Cutting a 12-site piece of the triangular lattice into fragments: lower bounds in the Hubbard model

The sites, with one orbital each, lie on a triangular grid:

     1   2   3
   4   5   6
 7   8   9  10  11
              12

The 21 nearest-neighbour bonds are 1–2–3, 4–5–6, 7–8–9–10–11–12, 1–4, 1–5, 2–5, 2–6, 3–6, 4–7, 4–8, 5–8, 5–9, 6–9, 6–10 and 10–12. The Hamiltonian is H = −t Σ hᵢⱼ + U Σ nᵢ↑nᵢ↓, where hᵢⱼ = Σσ (c†ᵢσ cⱼσ + h.c.) hops along a bond. Here t = −1 and U = 8, so energies are in units of |t|.

We bound E₀, the lowest energy of this finite lattice model with 12 electrons, using interacting pieces of at most four sites.

Bounds are rounded outwards (lower ones down, upper ones up, after a tiny safety margin that can shift even round values), unless marked “about”. Gaps and percentages come from the printed numbers.

From above, the best determinant found, which breaks spin symmetry with |n↑ − n↓| up to 0.97, gives −3.684 and a Lanczos vector of spin 0 over 853,776 determinants gives E₀ ≤ −4.888, with a hopping energy of −9.42. For a lower bound, put xᵢ = nᵢ − 1 and qᵢ = xᵢ²/2. Since Σxᵢ = 0, the on-site terms equal 8Σqᵢ, and any multiple μΣxᵢ can be subtracted. If H is cut into pieces, E₀ is at least the sum of their lowest eigenvalues, each taken over all electron numbers N and spins S (Anderson's bound).

Start with the bonds. Each term is shared equally among those of the 21 pieces that contain it. Here μ = 0. Like pieces share a row.

piece | how many | N, S | energy ≥
h₁₂ + (8/3)q₁ + 2q₂ | 2 | 2, 0 | −1.1488
h₁₅ + (8/3)q₁ + (4/3)q₅ | 1 | 2, 0 | −1.2361
h₂₃ + 2q₂ + 4q₃ | 5 | 2, 0 | −1.0001
h₂₅ + 2q₂ + (4/3)q₅ | 4 | 2, 0 | −1.3334
h₂₆ + 2q₂ + 1.6q₆ | 3 | 2, 0 | −1.2932
h₃₆ + 4q₃ + 1.6q₆ | 1 | 2, 0 | −1.0414
h₄₈ + 2(q₄ + q₈) | 3 | 2, 0 | −1.2361
h₅₆ + (4/3)q₅ + 1.6q₆ | 1 | 2, 0 | −1.3969
h₁₁,₁₂ + 4(q₁₁ + q₁₂) | 1 | 2, 0 | −0.8285

So E₀ ≥ −2×1.1488 − 1.2361 − 5×1.0001 − 4×1.3334 − 3×1.2932 − 1.0414 − 3×1.2361 − 1.3969 − 0.8285 = −24.7225. The pieces' ground states disagree: ⟨q₆⟩ is 0.107 in {3, 6} but 0.164 in {5, 6} (the symmetry-averaged trial state has 0.054). Moving a little of a term to the piece where it contributes the higher energy raises the sum.

The next table tunes the shares, then adds a free-electron piece that spans the whole graph (its minimum is −Σ|one-electron levels|), and then lets overlapping pieces trade terms Sᵢ·Sⱼ, xᵢxⱼ and longer hops that cancel in the sum. Each entry has its own tuned μ.

pieces | how many | sites in each | equal | tuned | free piece | trades | gap/hopping energy | seconds
bonds | 21 | 2 | −24.73 | −24.38 | −14.79 | −14.79 | 105% | 3.8
connected triples | 42 | 3 | −14.08 | −8.72 | −8.71 | −8.64 | 40% | 19
triangles | 10 | 3 | −10.03 | −8.81 | −8.80 | −8.73 | 41% | 1.5
fused triangles (joined in pairs where they share a bond) | 10 | 3–4 | −8.83 | −7.21 | −7.21 | −7.04 | 23% | 3.4

For the fused triangles, the three steps remove 41%, 0% and 4% of the equal shares' gap. Without the free piece, the tuned bonds do worse than simply dropping U, which gives about −18.12.

Here is a whole certificate on the fused triangles, with the shares from the column “tuned” rounded. Here μ = −0.1. Two pieces are left with no terms. A piece's slack is its mean in the trial state less its bound.

piece | copies | N, S | energy ≥ | slack
0.9(h₁₂ + h₁₅) + h₁₄ + 0.5(h₂₅ + h₄₅) + 7.9q₁ + 2.1q₂ + 3.2q₄ + 3.1q₅ + 0.1x₁ + 0.2x₂ + 0.5x₄ − 0.1x₅ | 1 | 4, 0 | −1.301 | 0.355
0.1(h₁₂ + h₁₅ + h₂₅ + h₂₆ + h₅₆) + 0.1(q₁ + q₆) + q₂ + 0.7q₅ − 0.1x₂ | 1 | 4, 0 | −0.195 | 0.128
h₂₃ + h₃₆ + 0.4(h₂₅ + h₅₆) + 0.9h₂₆ + 4.9q₂ + 8q₃ + 0.9q₅ + 3.9q₆ + 0.1x₃ + 0.3x₅ + 0.4x₆ | 1 | 4, 0 | −1.157 | 0.310
0.4(h₄₅ + h₅₈) + h₄₇ + h₇₈ + 0.8h₄₈ + 4.8q₄ + 0.5q₅ + 8q₇ + 2.6q₈ − 0.4x₄ + 0.1x₇ − 0.2x₈ | 1 | 4, 0 | −1.266 | 0.378
0.1h₄₅ + 0.2h₄₈ + 0.4h₅₈ + 0.3h₅₉ + 0.6h₈₉ + 0.8q₅ + 4.1q₈ + 2.1q₉ + 0.2x₈ + 0.4x₉ | 1 | 4, 0 | −0.608 | 0.338
0.1h₅₆ + 0.2(h₅₈ + h₆₉) + 0.3h₅₉ + 0.4h₈₉ + 1.3(q₅ + q₈) + 2.2q₉ − 0.1x₅ + 0.1(x₈ + x₉) | 1 | 4, 0 | −0.462 | 0.237
0.4(h₅₆ + h₅₉) + 0.8h₆₉ + h₆,₁₀ + h₉,₁₀ + 0.7q₅ + 4q₆ + 3.7q₉ + 5.8q₁₀ − 0.3x₆ − 0.4(x₉ + x₁₀) | 1 | 4, 0 | −1.346 | 0.438
h₁₀,₁₁ + h₁₀,₁₂ + h₁₁,₁₂ + 2.2q₁₀ + 8(q₁₁ + q₁₂) + 0.5x₁₀ + 0.1(x₁₁ + x₁₂) | 1 | 3, 1/2 | −1.027 | 0.291

So E₀ ≥ −1.301 − 0.195 − 1.157 − 1.266 − 0.608 − 0.462 − 1.346 − 1.027 = −7.362. The slacks add up to 2.475, which is this certificate's gap up to rounding, and 18% of that lies in the piece on {5, 6, 9, 10}. The best entry in the table of all the cuts gives −7.04 ≤ E₀ ≤ −4.888.